A stack of two layers of electrons

Fermions with the Coulomb interaction fill parallel planes, each with density 1/(πr_s²) and a neutralizing background in that plane, with no tunnelling. In Hartree units, we bound the ground-state energy per particle, ε, for d = 1, 2 and 4.

Layer | Height z | Charge | r_s | Flavours | Principal masses
1 | 0 | −1 | 3 | 4 | 1, 5
2 | d | −1 | 3 | 2 | 2

Bounds on ε are rounded outwards (lower ones down, upper ones up). Gaps and the trial's gain come from the printed numbers.

A layer with ν flavours has kinetic energy at least t = 1/(ν m r_s²), and its Fermi sea has the exchange energy −8/(3π√ν r_s), with m the masses' geometric mean and exchange reduced by the ellipse. From above, each layer is independently a sea, a polarized sea or a crystal (a polarized determinant of Gaussians on a triangular lattice). Let x be its share of the particles.

Layer | Share x | t | Exchange | Best state | Kinetic | Potential
1 | 1/2 | 0.0124 | −0.136 | polarized | 0.0497 | −0.2719
2 | 1/2 | 0.0278 | −0.200 | crystal | 0.0704 | −0.3061
So Σxt = 0.0201 and ε ≤ −0.228.

From below (Onsager, Lieb–Narnhofer), smear each charge of layer i, and its background, over a ball of radius Rᵢ, and let zᵢⱼ be the layers' distances. By Newton's theorem that can only lower repulsion. The smeared energy is positive, once the self-energies 3x/(5R) are added. A sheet's potential is −2πn|z|, so unsmearing the backgrounds costs xᵢ⟨|zᵢⱼ + h − h′| − zᵢⱼ⟩/r_s,j² for each ordered pair of layers, h and h′ being heights in their balls. Within a layer that's 18xR/(35r_s²). For hollow shells 3/5 and 18/35 become 1/2 and 2/3.

d = 1 | 1 | 2
R | 2.4 | 2.4
R/r_s | 0.80 | 0.80
self-energy | 0.1250 | 0.1250
own background | 0.0686 | 0.0686
The overlap 1–2 (2.4 + 2.4 > 1) costs 0.0529. So ε ≥ 0.0201 − 0.2500 − 0.1372 − 0.0529, which certifies −0.420.

d = 2 | 1 | 2
R | 2.6 | 2.6
R/r_s | 0.87 | 0.87
self-energy | 0.1154 | 0.1154
own background | 0.0743 | 0.0743
The overlap 1–2 (2.6 + 2.6 > 2) costs 0.0191. So ε ≥ 0.0201 − 0.2308 − 0.1486 − 0.0191, which certifies −0.379.

d = 4 | 1 | 2
R | 3.1 | 3.1
R/r_s | 1.0 | 1.0
self-energy | 0.0968 | 0.0968
own background | 0.0886 | 0.0886
The overlap 1–2 (3.1 + 3.1 > 4) costs 0.0018. So ε ≥ 0.0201 − 0.1936 − 0.1772 − 0.0018, which certifies −0.353.

ε ≥ | d = 1 | d = 2 | d = 4
equal shells | −0.441 (R = 1.92) | −0.396 (R = 2.1) | −0.367 (R = 2.5)
unequal shells | −0.441 | −0.396 | −0.367
unequal balls | −0.420 | −0.379 | −0.353
best gap/0.248, the trial's gain over Σxt | 77% | 61% | 50%